Weighted Anderson clusters for the spin-½ Heisenberg checkerboard ladder

Each cell n ∈ ℤ has spins aₙ, bₙ, cₙ and dₙ of length ½ (ħ = 1), and

H = Σₙ [aₙ·cₙ + bₙ·dₙ + cₙ·aₙ₊₁ + dₙ·bₙ₊₁ + aₙ·bₙ + cₙ·dₙ + 0.5 (aₙ·dₙ + bₙ·cₙ)].

Bound the ground-state energy per cell, e, by sharing each coupling among its copies in a finite cluster, equally and then optimally.

Gaps come from the printed, rounded bounds.

If the translates of K add up to H, then e is at least K's lowest level. All bounds are verified and rounded outwards. On the consecutive sites d₁, a₂, b₂, c₂, d₂, a₃ (written d₁…a₃), equal shares give

K = a₂·c₂ + b₂·d₂ + c₂·a₃ + d₁·b₂ + a₂·b₂ + c₂·d₂ + (1/2) (a₂·d₂ + b₂·c₂).

The sectors of K begin at −1.901 for total spin 0 (5 multiplets), −2.235 for 1 (9), −0.616 for 2 (5) and 1.75 for 3 (1). The lowest is a root of 256λ⁴ + 640λ³ − 64λ² − 520λ − 85. So e ≥ −2.235.

On a₁…c₂, equal shares give

K = (1/2) (a₁·c₁ + a₂·c₂ + a₁·b₁ + a₂·b₂ + a₁·d₁) + b₁·d₁ + c₁·a₂ + d₁·b₂ + c₁·d₁ + (1/4) (b₁·c₁ + b₂·c₂).

The sectors of K begin at −2.287 for total spin ½ (14 multiplets), −1.902 for 3/2 (14), −0.633 for 5/2 (6) and 1.75 for 7/2 (1). So e ≥ −2.287.

The lowest multiplet has ⟨a₁·c₁⟩ = −0.262 and ⟨a₂·c₂⟩ = −0.221; ⟨a₁·b₁⟩ = −0.63 and ⟨a₂·b₂⟩ = −0.38; ⟨b₁·c₁⟩ = 0.18 and ⟨b₂·c₂⟩ = 0.10. To first order, moving part of a positive coupling to a copy with a higher mean raises the level. Optimizing and rounding gives

K = 0.3 a₁·c₁ + 0.7 a₂·c₂ + b₁·d₁ + c₁·a₂ + d₁·b₂ + 0.15 a₁·b₁ + 0.85 a₂·b₂ + c₁·d₁ + 0.5 a₁·d₁ + 0.5 b₁·c₁.

The sectors of K begin at −2.2222 for total spin ½, −2.175 for 3/2, −0.682 for 5/2 and 1.75 for 7/2. So e ≥ −2.223. This cluster's −2.222 in the table below uses the shares before rounding.

Matrix-product states of bond dimension χ give e ≤ −1.773 (χ = 2), −2.082 (χ = 4), −2.1174 (χ = 8), −2.1195 (χ = 16) and −2.1196 (χ = 32 to 48). For 13 of the 31 clusters tried, picked by their results, the table has the lower bound with equal shares, that level's total spin, and the bound with optimized shares. A gap is the distance to −2.1196 as a fraction of |e| ≈ 2.1196.

cluster | spins | states | equal shares | total spin | gap | optimized | gap | time
d₁…a₃ | 6 | 64 | −2.235 | 1 | 5.4% | −2.235 | 5.4% | 0.02 s
a₁…c₂ | 7 | 128 | −2.287 | ½ | 7.9% | −2.222 | 4.8% | 0.07 s
c₁…b₃ | 8 | 256 | −2.427 | 0 | 15% | −2.205 | 4.0% | 0.09 s
a₁…a₃ | 9 | 512 | −2.276 | ½ | 7.4% | −2.165 | 2.1% | 0.2 s
a₁…b₃ | 10 | 1024 | −2.265 | 0 | 6.9% | −2.149 | 1.4% | 0.3 s
b₁…c₃ | 10 | 1024 | −2.201 | 1 | 3.8% | −2.141 | 1.0% | 0.2 s
c₁…d₃ | 10 | 1024 | −2.265 | 0 | 6.9% | −2.149 | 1.4% | 0.3 s
d₁…a₄ | 10 | 1024 | −2.176 | 1 | 2.7% | −2.147 | 1.3% | 0.2 s
a₁…c₃ | 11 | 2048 | −2.228 | ½ | 5.1% | −2.140 | 0.96% | 0.4 s
a₁…d₃ | 12 | 4096 | −2.311 | 0 | 9.0% | −2.137 | 0.82% | 3 s
a₁…a₄ | 13 | 8192 | −2.219 | ½ | 4.7% | −2.132 | 0.59% | 2 s
b₁…c₄ | 14 | 16384 | −2.168 | 1 | 2.3% | −2.1265 | 0.33% | 4 s
d₁…a₅ | 14 | 16384 | −2.154 | 1 | 1.6% | −2.1280 | 0.40% | 9 s

So −2.1265 ≤ e ≤ −2.1196. The lower bound comes from the row b₁…c₄, by a separate certificate that is not printed. Optimized, b₁…c₃ already beats the −2.154 of 14 spins with equal shares. The cluster a₁…b₃, which cuts c₀·a₁, d₀·b₁ on the left and a₃·c₃, b₃·d₃, a₃·d₃, b₃·c₃ on the right, leaves an optimized gap of 0.0294, which is 1.4 times the 0.0214 of b₁…c₃, which cuts a₁·c₁, d₀·b₁, a₁·b₁, a₁·d₁ on the left and b₃·d₃, c₃·a₄, c₃·d₃, a₃·d₃ on the right. On a₁…c₃ optimizing gains 0.088. With the rest kept equal, reweighting aₙ·cₙ, bₙ·dₙ, cₙ·aₙ₊₁, dₙ·bₙ₊₁, aₙ·bₙ and cₙ·dₙ alone recovers 97% of the unrounded gain; aₙ·dₙ and bₙ·cₙ alone, 14% (separate gains need not add up).

On b₁…c₄, the rounded shares below, listed from left to right, prove e ≥ −2.1282. This cluster's −2.1265 in the table above uses the shares before rounding. At the optimum, some state of the lowest level gives all copies of a term one mean. The means are uncertified.

term | copies' means at equal shares | new shares | common mean at the optimum | trial state
aₙ·cₙ | −0.23, −0.26, −0.42 | 0.34, 0.5, 0.16 | −0.268 | −0.250
bₙ·dₙ | −0.42, −0.26, −0.23 | 0.16, 0.5, 0.34 | −0.268 | −0.250
cₙ·aₙ₊₁ | −0.51, −0.45, −0.38 | 0.07, 0.52, 0.41 | −0.432 | −0.433
dₙ·bₙ₊₁ | −0.38, −0.45, −0.51 | 0.41, 0.52, 0.07 | −0.432 | −0.433
aₙ·bₙ | −0.41, −0.43, −0.38 | 0.35, 0.52, 0.13 | −0.448 | −0.459
cₙ·dₙ | −0.38, −0.43, −0.41 | 0.13, 0.52, 0.35 | −0.448 | −0.459
aₙ·dₙ | 0.13, 0.13 | 0.25, 0.25 | 0.173 | 0.162
bₙ·cₙ | 0.18, 0.17, 0.17, 0.18 | 0.11, 0.14, 0.14, 0.11 | 0.168 | 0.162

Periodic rings have the uncertified energies per cell −2.2047 for 2 cells (below [−2.1265, −2.1196]), −2.1361 for 3 (below) and −2.1239 for 4 (inside).

With coupling J on aₙ·dₙ and bₙ·cₙ, the cluster a₁…c₂ has these rounded best shares. The upper bounds use χ ≤ 16.

J | equal-share bound | shares of aₙ·cₙ | aₙ·bₙ | bₙ·cₙ | e ≥ | e ≤
0.25 | −2.381 | 0.3, 0.7 | 0.1, 0.9 | 0.3, −0.05 | −2.328 | −2.209
0.75 | −2.214 | 0.45, 0.55 | 0.3, 0.7 | 0.65, 0.1 | −2.146 | −2.053
1 | −2.233 | 0.95, 0.05 | 0.47, 0.53 | 0.96, 0.04 | −2.145 | −2.034
1.5 | −2.722 | 0.75, 0.25 | 0.75, 0.25 | 1.25, 0.25 | −2.600 | −2.403